Eight quantum particles joined as a tree with four leaves: bounds from springs

Eight distinguishable particles of mass 1, except that number 2 has mass 2, move in the one-dimensional continuum at zero total momentum. They are bonded along 12, 13, 25, 28, 34, 56, 57, and H = Σpᵢ²/2mᵢ + Σ_bonds v(r), with ħ = 1. Bound the ground-state energy E for v = ln r and v = r⁴.

Bounds are rounded outwards (lower ones down, upper ones up), and the constants in their formulas in the safe direction. Percentages come from the printed numbers.

If the kinetic energy is at least Σap², with each p conjugate to its bond, then E is at least the sum of the lowest levels e(a) of ap² + v. The naive split divides each particle's 1/2m equally among its bonds. Any springs kr²/2 on the bonds give a split that wastes nothing: if their ground state has ⟨r²⟩ = (1/2)D on a bond, then a = kD²/2 and p = Σₗ⟨rₗ·r⟩pₗ/⟨r²⟩ (optimized Hall–Post). In the tables D, a and e are rounded down in turn, and sums count each bond of a row. For k = 1 the normal modes' z = ω² solve (z − 1)(2z⁶ − 23z⁵ + 99z⁴ − 198z³ + 186z² − 73z + 9) = 0, and are 0.223, 0.533, 1, 1.36, 2.12, 3.32, 3.94, so Σω = ΣD ≈ 8.63.
bonds | naive a | D | a
12 | 1/4 + 1/12 = 1/3 | 1.09715 | 0.60186
13 | 1/4 + 1/4 = 1/2 | 1.28469 | 0.82521
25 | 1/12 + 1/6 = 1/4 | 1.05779 | 0.55945
28 | 1/12 + 1/2 = 7/12 | 1.18844 | 0.70619
34 | 1/4 + 1/2 = 3/4 | 1.35703 | 0.92076
56, 57 | 1/6 + 1/2 = 2/3 | 1.32400 | 0.87648

For v = ln r, scaling gives e(a) ≥ −0.529838 + (ln a)/2. The best springs obey k ∝ 1/D, solved by iteration (0.06 s) and rounded.
bond | naive e | e at k = 1 | tuned k | D | a | e
12 | −1.0792 | −0.7838 | 0.95 | 1.13954 | 0.61681 | −0.7715
13 | −0.8765 | −0.6259 | 0.72 | 1.50302 | 0.81326 | −0.6332
25 | −1.2230 | −0.8203 | 1 | 1.08049 | 0.58372 | −0.7991
28 | −0.7994 | −0.7038 | 0.83 | 1.30164 | 0.70312 | −0.7060
34 | −0.6737 | −0.5712 | 0.64 | 1.68987 | 0.91381 | −0.5750
56 (×2) | −0.7326 | −0.5958 | 0.68 | 1.59196 | 0.86167 | −0.6043
Summing over bonds gives E ≥ −6.1170 (naive), −4.6966 (k = 1) and −4.6934 (tuned k). Parabolas α + 3.42 kr²/2 that touch v lie above it, so envelope theory gives Σα + (1/2)Σω ≤ −6.9118 + 3.7861 × √3.42, and E ≤ 0.0900. A Gaussian with variances sD has ⟨H⟩ ≤ 0.94653/s + 3.5 ln s − 3.2793, so E ≤ −4.3562 at s = 0.27. Write it as exp(−ρ²/4s). Any function of this hyperradius ρ sees at most −0.54088∇² + 7 ln ρ − 9.5663 in 7 dimensions, the operator that reproduces those terms, so E ≤ −4.4347. On a tree, a product of two-body ground states has no cross terms, so E ≤ 3 e(3/4) + 4 e(1) ≤ −4.1403, as e(1) ≤ −0.529837.
Thus −4.6934 ≤ E ≤ −4.4347. Relative to ⟨T⟩ = 3.5, the three splits fall short by 48%, 7.5% and 7.4%, and the envelope misses by 129%. Tuning the springs closes 1% of the gap left at k = 1.

For v = r⁴, scaling gives e(a) ≥ 1.06036 a^(2/3). The best springs obey k ∝ D, solved by iteration (0.07 s) and rounded.
bond | naive e | e at k = 1 | tuned k | D | a | e
12 | 0.5097 | 0.75587 | 0.86 | 1.17647 | 0.59515 | 0.75024
13 | 0.6679 | 0.93288 | 0.97 | 1.30886 | 0.83086 | 0.93714
25 | 0.4208 | 0.71993 | 0.84 | 1.14375 | 0.54942 | 0.71130
28 | 0.7402 | 0.84088 | 0.92 | 1.24040 | 0.70775 | 0.84211
34 | 0.8753 | 1.00357 | 1 | 1.35847 | 0.92272 | 1.00500
56 (×2) | 0.8092 | 0.97113 | 0.98 | 1.34148 | 0.88178 | 0.97504
Summing over bonds gives E ≥ 4.8323 (naive), 6.19539 (k = 1) and 6.19587 (tuned k). Parabolas α + 1.95 kr²/2 that touch v lie below it, so envelope theory gives Σα + (1/2)Σω ≥ −1.4624 + 4.1855 × √1.95, and E ≥ 4.3823. A Gaussian with variances sD has ⟨H⟩ ≤ 1.0464/s + 34.166 s², so E ≤ 6.3208 at s = 0.248. Functions of its hyperradius see at most −0.59795∇² + 0.54232 ρ⁴ in 7 dimensions, so E ≤ 6.2757. On a tree, a product of two-body ground states has no cross terms, so E ≤ 3 e(3/4) + 4 e(1) ≤ 6.8675, as e(1) ≤ 1.06037.
Thus 6.19587 ≤ E ≤ 6.2757. Relative to the best upper bound, the three splits fall short by 23%, 1.3% and 1.3%, and the envelope misses by 30%. Tuning the springs closes under 1% of the gap left at k = 1.